LiHe₂⁶⁺ as a nearly isosceles triangle: a lower bound from the local energy of a combination of Slater functions

An electron moves around these fixed nuclei, with positions (x, y, z) in bohr:
  1: charge 3 at (−0.12, 0.15, 0)
  2: charge 2 at (−0.03, −0.42, 0)
  3: charge 2 at (0.42, −0.06, 0)
E is the ground-state energy. In atomic units, without the constant repulsion between the nuclei, H = −∇²/2 + V, where V is the sum over the nuclei of −(charge)/(distance from the nucleus). Write Δ for ∇².
A variational calculation with many Gaussians gives E ≈ −12.025 (computed). The task is to prove a lower bound without a basis set.

Terms that are alike share a coefficient, and are written as sums:
  Σ is over all the nuclei
  Σ_A is over nucleus 1
  Σ_B is over nuclei 2 and 3
  Σ_K is over the pairs (1, 2) and (1, 3), 0.58 apart
  Σ_L is over the pair (2, 3), 0.58 apart
  Σ_T is over the triple (1, 2, 3)
Inside a sum, a, b and d are the electron's distances from the first, second and third nucleus. So |∇a| = 1 and Δa = 2/a, and c = ∇a·∇b is the cosine of the angle between the directions to the two nuclei. Also r² = x² + y² + z².

For a positive function P, which may have cusps but no kink across a surface, the local energy of φ = P is
  W = Hφ/φ = V − ΔP/(2P).
For any state ψ, integration by parts gives ⟨ψ|H − W|ψ⟩ = ∫|∇ψ − ψ∇φ/φ|²/2 ≥ 0, so E ≥ inf W (Barta's inequality). If P is a linear combination of fixed functions, W ≥ a given bound is one linear constraint on the coefficients for each point, so the best bound comes from linear programs, and needs no integrals. Only a few constraints are active. Adding a multiple of f to P changes W at the rate ((V − W)f − Δf/2)/P. The sum of these rates, weighted by the active constraints' Lagrange multipliers, is the rate at which the best bound starts to change, so it gives the coefficient's sign. The exception is an f that outgrows P far away, as a negative coefficient would then make P negative. Limits are for ε → 0⁺. Where W diverges, the constraint is that its leading coefficient is not negative, and the rates are those of that coefficient. The rates use the printed coefficients. Multipliers and optimized values are only computed. The multipliers add up to 1, apart from those where W diverges, and negligible ones are left out. “Proved” means that P > 0 and W ≥ the bound were verified for all configurations by interval arithmetic on boxes, with 1/r as a coordinate far away, and with each pole bounded through its coefficient. Proved bounds are rounded down, and the gaps and their percentages come from the bounds and E as printed.

Far away, W tends to −k²/2 if P falls off as exp(−kr), so the bound can only approach E if k ≤ √(−2E) ≈ 4.90. Start with equal orbitals on all the nuclei, P = Σ(exp(−4.6a)). At a nucleus, W has a pole with coefficient 4.6/P minus the charge. For one nucleus of each kind:
  nucleus 1: P ≈ 1.140, coefficient 1.035
  nucleus 2: P ≈ 1.141, coefficient 2.032
No pole is negative, and E ≥ −18.1 is proved, which leaves a gap of 6.1 to the computed E. W is lowest at (0.05, −0.07, 0), 0.28 from nucleus 1, which is constraint (1).

Each new term comes from a scan of simple ones, with exponents and constants sized from the variational calculation. Every candidate in turn is added, with all the coefficients roughly optimized, and is set aside if that fails or makes them very large. One of the rest is picked by how close its bound comes to the computed E, with a penalty for a long formula. The other candidates shown are sampled afterwards, favouring those that gain, but leaving out any that beat it or nearly tie. Pairs of the candidates shown are tried too, though some may be skipped. A pair is kept only if it looks clearly better than those tried that include the term picked and have no tiny coefficient. The search also tries dropping a term that it added earlier. These tries are reported only when they are adopted.

Round 1. About 80 candidates are tried for a term βf, including these:
  f = Σ_K(exp(−3a − 3b)), Δf = Σ_K((−6/a − 6/b + 18 + 18c) exp(−3a − 3b)).
  f = Σ_A(exp(−4.6a)), Δf = Σ_A((21.16 − 9.2/a) exp(−4.6a)).
  f = Σ_L((a + b) exp(−2.3a − 2.3b)), Δf = Σ_L((2/a − 4.6(a + b)/a + 2/b − 4.6(a + b)/b − 9.2(1 + c) + 10.58(1 + c)(a + b)) exp(−2.3a − 2.3b)). It outgrows P far away, so β ≥ 0.
  f = Σ_K(exp(−2.3a − 2.3b)/(a + b)), Δf = Σ_K((−4.6/(a(a + b)) − 4.6/(b(a + b)) + 10.58(1 + c)/(a + b) − 2/(a(a + b)²) − 2/(b(a + b)²) + 9.2(1 + c)/(a + b)² + 4(1 + c)/(a + b)³) exp(−2.3a − 2.3b)).
  f = Σ_T(exp(−1.6a − 1.6b − 1.6d)).
With all the coefficients optimized again:
  f | rate at (1) | best β | bound
  Σ_K(exp(−3a − 3b)) | 5.3 | 1.8 | −14.9
  Σ_A(exp(−4.6a)) | 0.96 | 0.84 | −17.8
  Σ_L((a + b) exp(−2.3a − 2.3b)) | 0.45 | 1.5 | −17.7
  Σ_K(exp(−2.3a − 2.3b)/(a + b)) | 15 | 0.59 | −15.8
  Σ_T(exp(−1.6a − 1.6b − 1.6d)) | 3.3 | 3.8 | −14.0
Keep Σ_T(exp(−1.6a − 1.6b − 1.6d)), so that P = Σ(exp(−4.6a)) + β Σ_T(exp(−1.6a − 1.6b − 1.6d)).
With β = 4, E ≥ −14 is proved, which leaves a gap of 2.0.
At the optimum, the active constraint is:
  (1) (−0.24, −0.01, 0), 0.20 from nucleus 1: multiplier 1

Round 2. About 70 candidates are tried for a term γf, including these:
  f = Σ_B(exp(−4.6a)), Δf = Σ_B((21.16 − 9.2/a) exp(−4.6a)).
  f = Σ_K((a² − b²) exp(−6a)), Δf = Σ_K((−36a + 12b²/a + 36a² − 36b² + 24bc) exp(−6a)).
  f = Σ_K((a² − b²) exp(−15a)), Δf = Σ_K((−90a + 30b²/a + 225a² − 225b² + 60bc) exp(−15a)).
  f = Σ_K(exp(−3.68a − 0.92b)), Δf = Σ_K((−7.36/a − 1.84/b + 0.8464(17 + 8c)) exp(−3.68a − 0.92b)).
With all the coefficients optimized again:
  f | rate at (1) | best γ | bound
  Σ_B(exp(−4.6a)) | −1.6 | −0.78 | −13.21
  Σ_K((a² − b²) exp(−6a)) | 0.25 | no gain (meaning under about 1% of what is left to gain)
  Σ_K((a² − b²) exp(−15a)) | 1.6 | 0.045 | −13.92
  Σ_K(exp(−3.68a − 0.92b)) | 2.5 | 2.0 | −12.96
Keep Σ_K(exp(−3.68a − 0.92b)), so that P = Σ(exp(−4.6a)) + β Σ_T(exp(−1.6a − 1.6b − 1.6d)) + γ Σ_K(exp(−3.68a − 0.92b)).
With γ = 2 and β = 9, E ≥ −12.97 is proved, which leaves a gap of 0.95.
At the optimum, the active constraints are:
  (1) (−0.47, −0.35, 0), 0.45 from nucleus 2: multiplier 0.98
  (2) (−0.27, 0.33, 0), 0.23 from nucleus 1: multiplier 0.02

Round 3. About 70 candidates are tried for a term δf, including these:
  f = Σ_K(ab exp(−3a − 3b)), Δf = Σ_K((2a/b + 2b/a − 6a(2 + c) − 6b(2 + c) + 2c + 18ab(1 + c)) exp(−3a − 3b)).
  f = Σ_L(exp(−3a − 3b)), Δf = Σ_L((−6/a − 6/b + 18 + 18c) exp(−3a − 3b)).
  f = Σ_L(exp(−7.5a − 7.5b)), Δf = Σ_L((−15/a − 15/b + 112.5(1 + c)) exp(−7.5a − 7.5b)).
  f = Σ_K((a + b) exp(−2.3a − 2.3b)), Δf = Σ_K((2/a − 4.6(a + b)/a + 2/b − 4.6(a + b)/b − 9.2(1 + c) + 10.58(1 + c)(a + b)) exp(−2.3a − 2.3b)). It outgrows P far away, so δ ≥ 0.
With all the coefficients optimized again:
  f | rates at (1), (2) | weighted sum | best δ | bound
  Σ_K(ab exp(−3a − 3b)) | 0.13, 0.015 | 0.13 | 5.4 | −12.50
  Σ_L(exp(−3a − 3b)) | −0.11, −0.066 | −0.11 | −0.94 | −12.85
  Σ_L(exp(−7.5a − 7.5b)) | −0.0031, −0.00035 | −0.0030 | −9.0 | −12.93
  Σ_K((a + b) exp(−2.3a − 2.3b)) | 0.71, 0.10 | 0.70 | 1.1 | −12.55
Keep Σ_K(ab exp(−3a − 3b)), so that P = Σ(exp(−4.6a)) + β Σ_T(exp(−1.6a − 1.6b − 1.6d)) + γ Σ_K(exp(−3.68a − 0.92b)) + δ Σ_K(ab exp(−3a − 3b)).
With δ = 5, γ = 1.6 and β = 5, E ≥ −12.52 is proved, which leaves a gap of 0.50.
At the optimum, the active constraints are:
  (1) (−0.26, −0.27, 0), 0.27 from nucleus 2: multiplier 0.86
  (2) (−0.2, 0.23, 0.04), 0.12 from nucleus 1: multiplier 0.14

Round 4. So far k = 4.6. Try other values in P = Σ(exp(−ka)) + β Σ_T(exp(−ka/3 − kb/3 − kd/3)) + γ Σ_K(exp(−0.8ka − 0.2kb)) + δ Σ_K(ab exp(−3a − 3b)), with k/3 rounded up to two digits, optimizing the coefficients for each:
  k = 3.5: −12.91
  k = 3.9: −12.67
  k = 4.2: −12.55
  k = 4.6: −12.50
  k = 4.9: −13.21
So k stays at 4.6.

Round 5. About 70 candidates are tried for a term ηf, including these:
  f = Σ_A(a exp(−4.6a)), Δf = Σ_A((2/a − 18.4 + 21.16a) exp(−4.6a)). It outgrows P far away, so η ≥ 0.
  f = Σ_A(a² exp(−6a)), Δf = Σ_A((6 − 36a + 36a²) exp(−6a)).
  f = Σ_A(a³ exp(−4.6a)), Δf = Σ_A((12a − 36.8a² + 21.16a³) exp(−4.6a)). It outgrows P far away, so η ≥ 0.
  f = Σ_K((b − a) exp(−4.6b)), Δf = Σ_K((−2/a + 2/b − 18.4 + 9.2a/b − 21.16a + 21.16b + 9.2c) exp(−4.6b)).
  f = Σ_K(b² exp(−4.6a)), Δf = Σ_K((6 − 9.2b²/a + 21.16b² − 18.4bc) exp(−4.6a)). It outgrows P far away, so η ≥ 0.
  f = z² exp(−6√(0.2 + r²)), Δf = (2 + 36r²z²/(0.2 + r²) + 6r²z²/((0.2 + r²)√(0.2 + r²)) − 42z²/√(0.2 + r²)) exp(−6√(0.2 + r²)).
With all the coefficients optimized again:
  f | rates at (1), (2) | weighted sum | best η | bound
  Σ_A(a exp(−4.6a)) | 0.029, −0.65 | −0.066 | no gain
  Σ_A(a² exp(−6a)) | 0.028, −0.29 | −0.017 | −1.5 | −12.48
  Σ_A(a³ exp(−4.6a)) | −0.030, −0.13 | −0.044 | no gain
  Σ_K((b − a) exp(−4.6b)) | 0.79, −0.19 | 0.65 | 0.33 | −12.36
  Σ_K(b² exp(−4.6a)) | −0.48, 3.4 | 0.063 | no gain
  z² exp(−6√(0.2 + r²)) | −0.020, −0.016 | −0.019 | −4.3 | −12.42
Keep Σ_K((b − a) exp(−4.6b)), so that P = Σ(exp(−4.6a)) + β Σ_T(exp(−1.6a − 1.6b − 1.6d)) + γ Σ_K(exp(−3.68a − 0.92b)) + δ Σ_K(ab exp(−3a − 3b)) + η Σ_K((b − a) exp(−4.6b)).
With η = 0.3, δ = 6, γ = 1.5 and β = 3.8, E ≥ −12.37 is proved, which leaves a gap of 0.35.
At the optimum, the active constraints are:
  (1) (0.28, −0.48, 0), 0.32 from nucleus 2: multiplier 0.39
  (2) (0.33, −0.47, 0), 0.36 from nucleus 2: multiplier 0.31
  (3) (−0.16, 0.19, 0.13), 0.14 from nucleus 1: multiplier 0.3

Round 6. About 70 candidates are tried for a term ζf, including these:
  f = Σ_K(ab exp(−7.5a − 7.5b)), Δf = Σ_K((2a/b + 2b/a − 15a(2 + c) − 15b(2 + c) + 2c + 112.5ab(1 + c)) exp(−7.5a − 7.5b)).
  f = Σ_K(b² exp(−4.6a)). It outgrows P far away, so ζ ≥ 0.
  f = Σ_L(exp(−2.3a − 4.6b) + exp(−4.6a − 2.3b)), Δf = Σ_L((−4.6/a − 9.2/b + 5.29(5 + 4c)) exp(−2.3a − 4.6b) + (−9.2/a − 4.6/b + 5.29(5 + 4c)) exp(−4.6a − 2.3b)).
  f = Σ_L(exp(−0.92a − 3.68b) + exp(−3.68a − 0.92b)), Δf = Σ_L((−1.84/a − 7.36/b + 0.8464(17 + 8c)) exp(−0.92a − 3.68b) + (−7.36/a − 1.84/b + 0.8464(17 + 8c)) exp(−3.68a − 0.92b)).
  f = Σ_L((a − b) exp(−4.6a) + (b − a) exp(−4.6b)), Δf = Σ_L((2/a − 2/b − 18.4 + 9.2b/a + 21.16a − 21.16b + 9.2c) exp(−4.6a) + (−2/a + 2/b − 18.4 + 9.2a/b − 21.16a + 21.16b + 9.2c) exp(−4.6b)).
  f = Σ_A(a² exp(−6a)).
  f = Σ_B(a³ exp(−4.6a)), Δf = Σ_B((12a − 36.8a² + 21.16a³) exp(−4.6a)). It outgrows P far away, so ζ ≥ 0.
With all the coefficients optimized again:
  f | rates at (1), (2), (3) | weighted sum | best ζ | bound
  Σ_K(ab exp(−7.5a − 7.5b)) | −0.0033, −0.0033, 0.0010 | −0.0020 | −15 | −12.34
  Σ_K(b² exp(−4.6a)) | −0.12, −0.10, 1.4 | 0.34 | 0.052 | −12.35
  Σ_L(exp(−2.3a − 4.6b) + exp(−4.6a − 2.3b)) | 0.70, 0.54, −0.27 | 0.36 | 0.17 | −12.33
  Σ_L(exp(−0.92a − 3.68b) + exp(−3.68a − 0.92b)) | 1.3, 1.2, −0.84 | 0.63 | 0.21 | −12.27
  Σ_L((a − b) exp(−4.6a) + (b − a) exp(−4.6b)) | 1.8, 1.8, 0.092 | 1.3 | 0.086 | −12.29
  Σ_A(a² exp(−6a)) | −0.012, −0.0097, −0.22 | −0.074 | −1.6 | −12.29
  Σ_B(a³ exp(−4.6a)) | −0.14, −0.11, −0.15 | −0.13 | no gain
Keep Σ_L(exp(−0.92a − 3.68b) + exp(−3.68a − 0.92b)), so that P = Σ(exp(−4.6a)) + β Σ_T(exp(−1.6a − 1.6b − 1.6d)) + γ Σ_K(exp(−3.68a − 0.92b)) + δ Σ_K(ab exp(−3a − 3b)) + η Σ_K((b − a) exp(−4.6b)) + ζ Σ_L(exp(−0.92a − 3.68b) + exp(−3.68a − 0.92b)).
With ζ = 0.2, η = 0.44, δ = 5.5, γ = 1.57 and β = 3.1, E ≥ −12.27 is proved, which leaves a gap of 0.25.
At the optimum, the active constraints are:
  (1) (−0.08, 0.07, 0.25), 0.27 from nucleus 1: multiplier 0.54
  (2) (−0.21, −0.33, 0.08), 0.22 from nucleus 2: multiplier 0.3
  (3) (0.35, −0.47, 0), 0.38 from nucleus 2: multiplier 0.1
  (4) (0.05, −0.54, 0), 0.14 from nucleus 2: multiplier 0.06

Round 7. About 70 candidates are tried for a term κf, including these:
  f = exp(−6√(0.5 + r²)), Δf = (36r²/(0.5 + r²) + 6r²/((0.5 + r²)√(0.5 + r²)) − 18/√(0.5 + r²)) exp(−6√(0.5 + r²)).
  f = Σ_K(exp(−4.6a)/(1 + b)), Δf = Σ_K((−9.2/(a(1 + b)) + 21.16/(1 + b) − 2/(b(1 + b)²) + 9.2c/(1 + b)² + 2/(1 + b)³) exp(−4.6a)).
  f = Σ_L(exp(−4.6b)/(0.3 + a) + exp(−4.6a)/(0.3 + b)), Δf = Σ_L((−9.2/(a(0.3 + b)) + 21.16/(0.3 + b) − 2/(b(0.3 + b)²) + 9.2c/(0.3 + b)² + 2/(0.3 + b)³) exp(−4.6a) + (−9.2/(b(0.3 + a)) + 21.16/(0.3 + a) − 2/(a(0.3 + a)²) + 9.2c/(0.3 + a)² + 2/(0.3 + a)³) exp(−4.6b)).
  f = z² exp(−4.6√(0.2 + r²))/(0.2 + r²), Δf = (2/(0.2 + r²) − 32.2z²/((0.2 + r²)√(0.2 + r²)) − 14z²/(0.2 + r²)² + 21.16r²z²/(0.2 + r²)² + 23r²z²/((0.2 + r²)²√(0.2 + r²)) + 8r²z²/(0.2 + r²)³) exp(−4.6√(0.2 + r²)).
  f = Σ_K(exp(−4.6a)/(0.3 + b)), Δf = Σ_K((−9.2/(a(0.3 + b)) + 21.16/(0.3 + b) − 2/(b(0.3 + b)²) + 9.2c/(0.3 + b)² + 2/(0.3 + b)³) exp(−4.6a)).
With all the coefficients optimized again:
  f | rates at (1), (2), (3), (4) | weighted sum | best κ | bound
  exp(−6√(0.5 + r²)) | 0.019, −0.00052, −0.0023, −0.029 | 0.0081 | 15 | −12.201
  Σ_K(exp(−4.6a)/(1 + b)) | 0.18, −0.59, −0.35, −0.65 | −0.15 | −0.32 | −12.233
  Σ_L(exp(−4.6b)/(0.3 + a) + exp(−4.6a)/(0.3 + b)) | −1.1, −0.011, 0.63, 5.0 | −0.23 | −0.048 | −12.261
  z² exp(−4.6√(0.2 + r²))/(0.2 + r²) | 0.26, −0.11, −0.075, −0.071 | 0.096 | 0.058 | −12.263
  Σ_K(exp(−4.6a)/(0.3 + b)) | 0.15, −0.78, −0.90, −1.5 | −0.33 | −0.24 | −12.228
Keep exp(−6√(0.5 + r²)), so that P = Σ(exp(−4.6a)) + β Σ_T(exp(−1.6a − 1.6b − 1.6d)) + γ Σ_K(exp(−3.68a − 0.92b)) + δ Σ_K(ab exp(−3a − 3b)) + η Σ_K((b − a) exp(−4.6b)) + ζ Σ_L(exp(−0.92a − 3.68b) + exp(−3.68a − 0.92b)) + κ exp(−6√(0.5 + r²)).
With κ = 15, ζ = 0.63, η = 0.57, δ = 3.6, γ = 1.7 and β = 1.9, E ≥ −12.206 is proved, which leaves a gap of 0.18.

In all, P = Σ(exp(−4.6a)) + 1.9 Σ_T(exp(−1.6a − 1.6b − 1.6d)) + 1.7 Σ_K(exp(−3.68a − 0.92b)) + 3.6 Σ_K(ab exp(−3a − 3b)) + 0.57 Σ_K((b − a) exp(−4.6b)) + 0.63 Σ_L(exp(−0.92a − 3.68b) + exp(−3.68a − 0.92b)) + 15 exp(−6√(0.5 + r²))
gives E ≥ −12.206. The gap is 1.5% of the binding energy, −E.